Critical couplings of the well r e^(−r) + 4r e^(−3r), from Birman–Schwinger traces

In the continuum in three dimensions, H = −∇² − g v(r) (ħ = 1, mass ½), with v(r) = r e^(−r) + 4r e^(−3r). Bound states with ℓ = 0 appear at couplings g₁ < g₂ < …. Bound the first two from the sums Tₙ = Σⱼ gⱼ⁻ⁿ, then repeat for v multiplied by e^(−r) and for v multiplied by r.

Bounds are rounded outwards (lower ones down, upper ones up). Percentages come from the printed numbers.

At zero energy the reduced radial function obeys f″ = −g v f. Starting from f(∞) = 1, it is regular when the Jost function D(g) = f(0) vanishes. In f = Σ(−g)ⁿfₙ, with f₀ = 1, each fₙ₊₁ is v fₙ integrated twice from infinity. With D = Σ(−g)ⁿdₙ:

v f₀ = r e^(−r) + 4r e^(−3r)
f₁ = (2 + r)e^(−r) + (8/27 + 4r/9)e^(−3r)
d₁ = 2 + 8/27 = 62/27 ≈ 2.296296
v f₁ = (2r + r²)e^(−2r) + (224r/27 + 40r²/9)e^(−4r) + (32r/27 + 16r²/9)e^(−6r)
f₂ = (7/8 + r + r²/4)e^(−2r) + (157/432 + 43r/54 + 5r²/18)e^(−4r) + (14/729 + 16r/243 + 4r²/81)e^(−6r)
d₂ = 7/8 + 157/432 + 14/729 = 14669/11664 ≈ 1.257630
d₃ ≈ 0.3001545, d₄ ≈ 0.03984906, d₅ ≈ 0.003361604

Decimals are shown rounded, and later steps use unrounded values. D is the determinant Π(1 − g/gⱼ) of a positive kernel, so T₁ = d₁, T₂ = d₁T₁ − 2d₂, and so on by Newton's identities:

T₂ = 3844/729 − 14669/5832 = 1787/648 ≈ 2.757716
T₃ = 55397/8748 − 454739/157464 + 201071869792697/223298222175000 ≈ 4.345105
T₄ ≈ 9.977648 − 3.468187 + 0.6892436 − 0.1593962 ≈ 7.039308
T₅ ≈ 11.45284

Positivity means Tₙ^(−1/n) < g₁ < Tₙ₋₁/Tₙ. By Bonferroni's inequalities, the first zero of D cut off at order n is a lower bound for odd n and an upper one for even n. A validated node count gives 0.61409247 < g₁ < 0.61409248, and brackets give each printed bound's relative error, from the middle of that interval.

n | Tₙ^(−1/n) | Tₙ₋₁/Tₙ | zero at order n
1 | 0.435 (29%) | none | 0.435 (29%)
2 | 0.602 (2.0%) | 0.833 (36%) | 0.718 (17%)
3 | 0.6128 (0.21%) | 0.635 (3.4%) | 0.6091 (0.81%)
4 | 0.61392 (0.028%) | 0.6173 (0.52%) | 0.61437 (0.045%)
5 | 0.614069 (0.0038%) | 0.61464 (0.089%) | 0.6140827 (0.0016%)

Four traces also define a 2×2 Ritz problem, (T₁ − gT₂)(T₃ − gT₄) = (T₂ − gT₃)², or g² − 7.853425g + 4.455870 = 0. Its roots G₁ ≈ 0.61564 and G₂ ≈ 7.2378 give g₁ ≤ 0.6157, 2.0 times closer than T₃/T₄, and g₂ ≤ 7.24. Taking G₂⁻⁴ ≈ 0.000364 out of T₄ raises that trace's bound from 0.6139280 to g₁ ≥ 0.6139360, which removes 4.9% of its error. Taking G₁⁻² ≈ 2.6384 out of T₂ gives g₂ ≥ 2.89, which is 15% below the node count's g₂ ≈ 3.4170.

For v multiplied by e^(−r):
v f₀ = r e^(−2r) + 4r e^(−4r)
f₁ = (1/4 + r/4)e^(−2r) + (1/8 + r/4)e^(−4r)
d₁ = 1/4 + 1/8 = 3/8 = 0.375
v f₁ = (r/4 + r²/4)e^(−4r) + (9r/8 + 5r²/4)e^(−6r) + (r/2 + r²)e^(−8r)
f₂ = (7/512 + r/32 + r²/64)e^(−4r) + (7/432 + 47r/864 + 5r²/144)e^(−6r) + (7/2048 + r/64 + r²/64)e^(−8r)
d₂ = 7/512 + 7/432 + 7/2048 = 1841/55296 ≈ 0.03329355
d₃ ≈ 0.001283825, d₄ ≈ 0.00002749490
T₂ = 9/64 − 1841/27648 = 2047/27648 ≈ 0.07403791
T₃ = 2047/73728 − 1841/147456 + 2366347/614400000 = 3917949/204800000 ≈ 0.01913061
T₄ ≈ 0.007173979 − 0.002464985 + 0.0004814345 − 0.0001099796 ≈ 0.005080449
Then g² − 48.08172g + 166.4803 = 0, so 3.74567 ≤ g₁ ≤ 3.7559 and, from T₂, 17.8 ≤ g₂ ≤ 44.4.

For v multiplied by r:
v f₀ = r²e^(−r) + 4r²e^(−3r)
f₁ = (6 + 4r + r²)e^(−r) + (8/27 + 16r/27 + 4r²/9)e^(−3r)
d₁ = 6 + 8/27 = 170/27 ≈ 6.296296
v f₁ = (6r² + 4r³ + r⁴)e^(−2r) + (656r²/27 + 448r³/27 + 40r⁴/9)e^(−4r) + (32r²/27 + 64r³/27 + 16r⁴/9)e^(−6r)
f₂ = (57/8 + 21r/2 + 27r²/4 + 2r³ + r⁴/4)e^(−2r) + (209/192 + 335r/108 + 799r²/216 + 43r³/27 + 5r⁴/18)e^(−4r) + (38/2187 + 56r/729 + 4r²/27 + 32r³/243 + 4r⁴/81)e^(−6r)
d₂ = 57/8 + 209/192 + 38/2187 = 1152065/139968 ≈ 8.230917
d₃ ≈ 4.548617, d₄ ≈ 1.381292
T₂ = 28900/729 − 1152065/69984 = 1622335/69984 ≈ 23.18151
T₃ ≈ 145.95767 − 51.82429 + 13.64585 ≈ 107.7792
T₄ ≈ 678.6100 − 190.8051 + 28.63944 − 5.525167 ≈ 510.9192
Then g² − 3.157638g + 0.6207368 = 0, so 0.210336 ≤ g₁ ≤ 0.21064 and, from T₂, 1.24 ≤ g₂ ≤ 2.95.

In these two cases node counts give g₁ ≈ 3.74660 and 0.210359, and g₂ ≈ 20.992 and 1.4488, so g₂/g₁ goes from 5.56 to 5.60 and 6.89. Bargmann's 1/T₁ now falls short of g₁ by 29% and 24%, and T₂^(−1/2) by 1.9% and 1.3%.